H₆⁵⁺ as an even chain of six, lowest δ state: a lower bound from the local energy of a combination of Slater functions

An electron moves around these fixed nuclei, with positions (x, y, z) in bohr:
  1: charge 1 at (0, 0, −17.5)
  2: charge 1 at (0, 0, −10.5)
  3: charge 1 at (0, 0, −3.5)
  4: charge 1 at (0, 0, 3.5)
  5: charge 1 at (0, 0, 10.5)
  6: charge 1 at (0, 0, 17.5)
E is the lowest level that is odd in x and y. In atomic units, without the constant repulsion between the nuclei, H = −∇²/2 + V, where V is the sum over the nuclei of −(charge)/(distance from the nucleus). The lowest such state is χ = xy times a positive function, as it has no nodes beyond those that its symmetry forces. Since ∇²χ = 0, ∇²(χf) = χΔf, where Δf = ∇²f + 2∇χ·∇f/χ.
A variational calculation with many Gaussians gives E ≈ −0.4554 (computed). The task is to prove a lower bound without a basis set.

Terms that are alike share a coefficient, and are written as sums:
  Σ is over all the nuclei
  Σ_B is over nuclei 2 and 5
  Σ_C is over nuclei 3 and 4
  Σ_K is over the pairs (1, 2) and (6, 5), 7.0 apart
  Σ_L is over the pairs (2, 3) and (5, 4), 7.0 apart
  Σ_M is over the pair (3, 4), 7.0 apart
Inside a sum, a is the electron's distance from the first nucleus and b from the second. So |∇a| = 1 and Δa = 6/a, and c = ∇a·∇b is the cosine of the angle between the directions to the two nuclei. Also r² = x² + y² + z².

For a positive function P, which may have cusps but no kink across a surface, the local energy of φ = χP is
  W = Hφ/φ = V − ΔP/(2P).
For any state ψ of this symmetry, integration by parts gives ⟨ψ|H − W|ψ⟩ = ∫|∇ψ − ψ∇φ/φ|²/2 ≥ 0, so E ≥ inf W (Barta's inequality). If P is a linear combination of fixed functions, W ≥ a given bound is one linear constraint on the coefficients for each point, so the best bound comes from linear programs, and needs no integrals. Only a few constraints are active. Adding a multiple of f to P changes W at the rate ((V − W)f − Δf/2)/P. The sum of these rates, weighted by the active constraints' Lagrange multipliers, is the rate at which the best bound starts to change, so it gives the coefficient's sign. The exception is an f that outgrows P far away, as a negative coefficient would then make P negative. Limits are for ε → 0⁺. Where W diverges, the constraint is that its leading coefficient is not negative, and the rates are those of that coefficient. The rates use the printed coefficients. Multipliers and optimized values are only computed. The multipliers add up to 1, apart from those where W diverges, and negligible ones are left out. “Proved” means that P > 0 and W ≥ the bound were verified for all configurations by interval arithmetic on boxes, with 1/r as a coordinate far away, and with each pole bounded through its coefficient. Proved bounds are rounded down, and the gaps and their percentages come from the bounds and E as printed.

Far away, W tends to −k²/2 if P falls off as exp(−kr), so the bound can only approach E if k ≤ √(−2E) ≈ 0.954. Start with equal orbitals on all the nuclei, P = Σ(exp(−0.85a)). At a nucleus, W has a pole with coefficient 2.55/P minus the charge. For one nucleus of each kind:
  nucleus 1: P ≈ 1.003, coefficient 1.542
  nucleus 2: P ≈ 1.005, coefficient 1.537
  nucleus 3: P ≈ 1.005, coefficient 1.537
No pole is negative, and E ≥ −0.558 is proved, which leaves a gap of 0.10 to the computed E. W is lowest at (7, 0, 0), 7.8 from nuclei 3 and 4, which is constraint (1).

Each new term comes from a scan of simple ones, with exponents and constants sized from the variational calculation. Every candidate in turn is added, with all the coefficients roughly optimized, and is set aside if that fails or makes them very large. One of the rest is picked by how close its bound comes to the computed E, with a penalty for a long formula. The other candidates shown are sampled afterwards, favouring those that gain, but leaving out any that beat it or nearly tie. Pairs of the candidates shown are tried too, though some may be skipped. A pair is kept only if it looks clearly better than those tried that include the term picked and have no tiny coefficient. The search also tries dropping a term that it added earlier. These tries are reported only when they are adopted.

Round 1. About 100 candidates are tried for a term βf, including these:
  f = Σ_C(a exp(−0.85a)), Δf = Σ_C((6/a − 6.8 + 0.7225a) exp(−0.85a)). It outgrows P far away, so β ≥ 0.
  f = Σ_K((a + b)² exp(−0.425a − 0.425b)), Δf = Σ_K((12(a + b)/a − 2.55(a + b)²/a + 12(a + b)/b − 2.55(a + b)²/b + 4(1 + c) − 3.4(1 + c)(a + b) + 0.36125(1 + c)(a + b)²) exp(−0.425a − 0.425b)). It outgrows P far away, so β ≥ 0.
  f = Σ_M(ab exp(−0.425a − 0.425b)), Δf = Σ_M((6a/b + 6b/a − 0.85a(4 + c) − 0.85b(4 + c) + 2c + 0.36125ab(1 + c)) exp(−0.425a − 0.425b)). It outgrows P far away, so β ≥ 0.
  f = Σ_M(exp(−0.85b)/(5 + a) + exp(−0.85a)/(5 + b)), Δf = Σ_M((−5.1/(a(5 + b)) + 0.7225/(5 + b) − 6/(b(5 + b)²) + 1.7c/(5 + b)² + 2/(5 + b)³) exp(−0.85a) + (−5.1/(b(5 + a)) + 0.7225/(5 + a) − 6/(a(5 + a)²) + 1.7c/(5 + a)² + 2/(5 + a)³) exp(−0.85b)).
  f = Σ_K((a − b)² exp(−0.425a − 0.425b)), Δf = Σ_K((12(a − b)/a − 2.55(a − b)²/a − 12(a − b)/b − 2.55(a − b)²/b + 4(1 − c) + 0.36125(1 + c)(a − b)²) exp(−0.425a − 0.425b)).
With all the coefficients optimized again:
  f | rate at (1) | best β | bound
  Σ_C(a exp(−0.85a)) | 0.47 | 0.51 | −0.518
  Σ_K((a + b)² exp(−0.425a − 0.425b)) | −0.086 | no gain (meaning under about 1% of what is left to gain)
  Σ_M(ab exp(−0.425a − 0.425b)) | 4.2 | 0.060 | −0.538
  Σ_M(exp(−0.85b)/(5 + a) + exp(−0.85a)/(5 + b)) | −0.0011 | no gain
  Σ_K((a − b)² exp(−0.425a − 0.425b)) | −0.0058 | −0.20 | −0.557
Keep Σ_C(a exp(−0.85a)), so that P = Σ(exp(−0.85a)) + β Σ_C(a exp(−0.85a)).
With β = 0.5, E ≥ −0.519 is proved, which leaves a gap of 0.064.
At the optimum, the active constraints are:
  (1) (6, 0, 8.4), 6.4 from nucleus 5: multiplier 1
  (2) (ε, 0, 3.5), on nucleus 4: the coefficient of 1/ε in W, multiplier 0.001

Round 2. About 100 candidates are tried for a term γf, including these:
  f = Σ_M((a − b)² exp(−0.425a − 0.425b)), Δf = Σ_M((12(a − b)/a − 2.55(a − b)²/a − 12(a − b)/b − 2.55(a − b)²/b + 4(1 − c) + 0.36125(1 + c)(a − b)²) exp(−0.425a − 0.425b)).
  f = Σ_K(b² exp(−0.85a)), Δf = Σ_K((14 − 5.1b²/a + 0.7225b² − 3.4bc) exp(−0.85a)). It outgrows P far away, so γ ≥ 0.
  f = Σ_M(exp(−0.425a − 0.425b)/(a + b)), Δf = Σ_M((−2.55/(a(a + b)) − 2.55/(b(a + b)) + 0.36125(1 + c)/(a + b) − 6/(a(a + b)²) − 6/(b(a + b)²) + 1.7(1 + c)/(a + b)² + 4(1 + c)/(a + b)³) exp(−0.425a − 0.425b)).
  f = Σ_M(ab exp(−0.75a − 0.75b)), Δf = Σ_M((6a/b + 6b/a − 6a − 6b + 2c + 1.125ab − 1.5ac − 1.5bc + 1.125abc) exp(−0.75a − 0.75b)).
  f = Σ_B(a exp(−0.85a)), Δf = Σ_B((6/a − 6.8 + 0.7225a) exp(−0.85a)).
With all the coefficients optimized again:
  f | rates at (1), (2) | weighted sum | best γ | bound
  Σ_M((a − b)² exp(−0.425a − 0.425b)) | −0.020, 2.7 | −0.017 | −0.22 | −0.516
  Σ_K(b² exp(−0.85a)) | −0.037, −0.00034 | −0.037 | no gain
  Σ_M(exp(−0.425a − 0.425b)/(a + b)) | −0.000088, 0.0048 | −0.000083 | no gain
  Σ_M(ab exp(−0.75a − 0.75b)) | −0.00052, −0.11 | −0.00063 | no gain
  Σ_B(a exp(−0.85a)) | 0.19, −0.019 | 0.19 | 0.054 | −0.511
Keep Σ_B(a exp(−0.85a)), so that P = Σ(exp(−0.85a)) + β Σ_C(a exp(−0.85a)) + γ Σ_B(a exp(−0.85a)).
With γ = 0.05 and β = 0.5, E ≥ −0.512 is proved, which leaves a gap of 0.057.
At the optimum, the active constraints are:
  (1) (0, 0, 0), 3.5 from nuclei 3 and 4: multiplier 0.96
  (2) (6, 0, 8), 6.5 from nucleus 5: multiplier 0.04

Round 3. So far k = 0.85. Try other values in P = Σ(exp(−ka)) + β Σ_C(a exp(−ka)) + γ Σ_B(a exp(−ka)), optimizing the coefficients for each:
  k = 0.68: −0.525
  k = 0.76: −0.521
  k = 0.83: −0.514
  k = 0.85: −0.511
  k = 0.89: −0.524
  k = 0.95: −0.554
So k stays at 0.85.

Round 4. About 90 candidates are tried for a term δf, including these:
  f = Σ_L((b − a) exp(−0.85b)), Δf = Σ_L((−6/a + 6/b − 5.1(b − a)/b + 1.7(c − 1) + 0.7225(b − a)) exp(−0.85b)).
  f = Σ_L(ab exp(−0.75a − 0.75b)), Δf = Σ_L((6a/b + 6b/a − 6a − 6b + 2c + 1.125ab − 1.5ac − 1.5bc + 1.125abc) exp(−0.75a − 0.75b)).
  f = z² exp(−1.5√(30 + r²)), Δf = (2 + 2.25r²z²/(30 + r²) + 1.5r²z²/((30 + r²)√(30 + r²)) − 16.5z²/√(30 + r²)) exp(−1.5√(30 + r²)).
With all the coefficients optimized again:
  f | rates at (1), (2) | weighted sum | best δ | bound
  Σ_L((b − a) exp(−0.85b)) | −0.21, 0.055 | −0.20 | −0.020 | −0.509
  Σ_L(ab exp(−0.75a − 0.75b)) | −0.0026, −0.0043 | −0.0027 | no gain
  z² exp(−1.5√(30 + r²)) | −0.00096, −0.000042 | −0.00092 | −210 | −0.497
Keep z² exp(−1.5√(30 + r²)), so that P = Σ(exp(−0.85a)) + β Σ_C(a exp(−0.85a)) + γ Σ_B(a exp(−0.85a)) + δz² exp(−1.5√(30 + r²)).
With δ = −200, γ = 0.2 and β = 0.55, E ≥ −0.499 is proved, which leaves a gap of 0.044.

Round 5. About 90 candidates are tried for a term ηf, including these:
  f = Σ_B(exp(−0.85a)/(20 + a)), Δf = Σ_B((−5.1/(a(20 + a)) + 0.7225/(20 + a) − 6/(a(20 + a)²) + 1.7/(20 + a)² + 2/(20 + a)³) exp(−0.85a)).
  f = Σ_M((a + b)² exp(−0.425a − 0.425b)), Δf = Σ_M((12(a + b)/a − 2.55(a + b)²/a + 12(a + b)/b − 2.55(a + b)²/b + 4(1 + c) − 3.4(1 + c)(a + b) + 0.36125(1 + c)(a + b)²) exp(−0.425a − 0.425b)). It outgrows P far away, so η ≥ 0.
  f = Σ_C(exp(−0.85a)), Δf = Σ_C((0.7225 − 5.1/a) exp(−0.85a)).
  f = Σ_B(exp(−0.85a)/(5 + a)), Δf = Σ_B((−5.1/(a(5 + a)) + 0.7225/(5 + a) − 6/(a(5 + a)²) + 1.7/(5 + a)² + 2/(5 + a)³) exp(−0.85a)).
  f = exp(−0.85√(30 + r²)), Δf = (0.7225r²/(30 + r²) + 0.85r²/((30 + r²)√(30 + r²)) − 5.95/√(30 + r²)) exp(−0.85√(30 + r²)).
  f = Σ_C(a³ exp(−0.85a)), Δf = Σ_C((24a − 10.2a² + 0.7225a³) exp(−0.85a)). It outgrows P far away, so η ≥ 0.
  f = Σ_M(exp(−0.85b)/(20 + a) + exp(−0.85a)/(20 + b)), Δf = Σ_M((−5.1/(a(20 + b)) + 0.7225/(20 + b) − 6/(b(20 + b)²) + 1.7c/(20 + b)² + 2/(20 + b)³) exp(−0.85a) + (−5.1/(b(20 + a)) + 0.7225/(20 + a) − 6/(a(20 + a)²) + 1.7c/(20 + a)² + 2/(20 + a)³) exp(−0.85b)).
With all the coefficients optimized again:
  f | best η | bound
  Σ_B(exp(−0.85a)/(20 + a)) | no gain
  Σ_M((a + b)² exp(−0.425a − 0.425b)) | 0.0054 | −0.490
  Σ_C(exp(−0.85a)) | 0.98 | −0.497
  Σ_B(exp(−0.85a)/(5 + a)) | no gain
  exp(−0.85√(30 + r²)) | 12 | −0.492
  Σ_C(a³ exp(−0.85a)) | 0.0012 | −0.488
  Σ_M(exp(−0.85b)/(20 + a) + exp(−0.85a)/(20 + b)) | no gain
Keep Σ_C(a³ exp(−0.85a)), so that P = Σ(exp(−0.85a)) + β Σ_C(a exp(−0.85a)) + γ Σ_B(a exp(−0.85a)) + δz² exp(−1.5√(30 + r²)) + η Σ_C(a³ exp(−0.85a)).
With η = 0.0012, δ = −170, γ = 0.4 and β = 0.549, E ≥ −0.489 is proved, which leaves a gap of 0.034.

In all, P = Σ(exp(−0.85a)) + 0.549 Σ_C(a exp(−0.85a)) + 0.4 Σ_B(a exp(−0.85a)) − 170z² exp(−1.5√(30 + r²)) + 0.0012 Σ_C(a³ exp(−0.85a))
gives E ≥ −0.489. The gap is 7.4% of the binding energy, −E.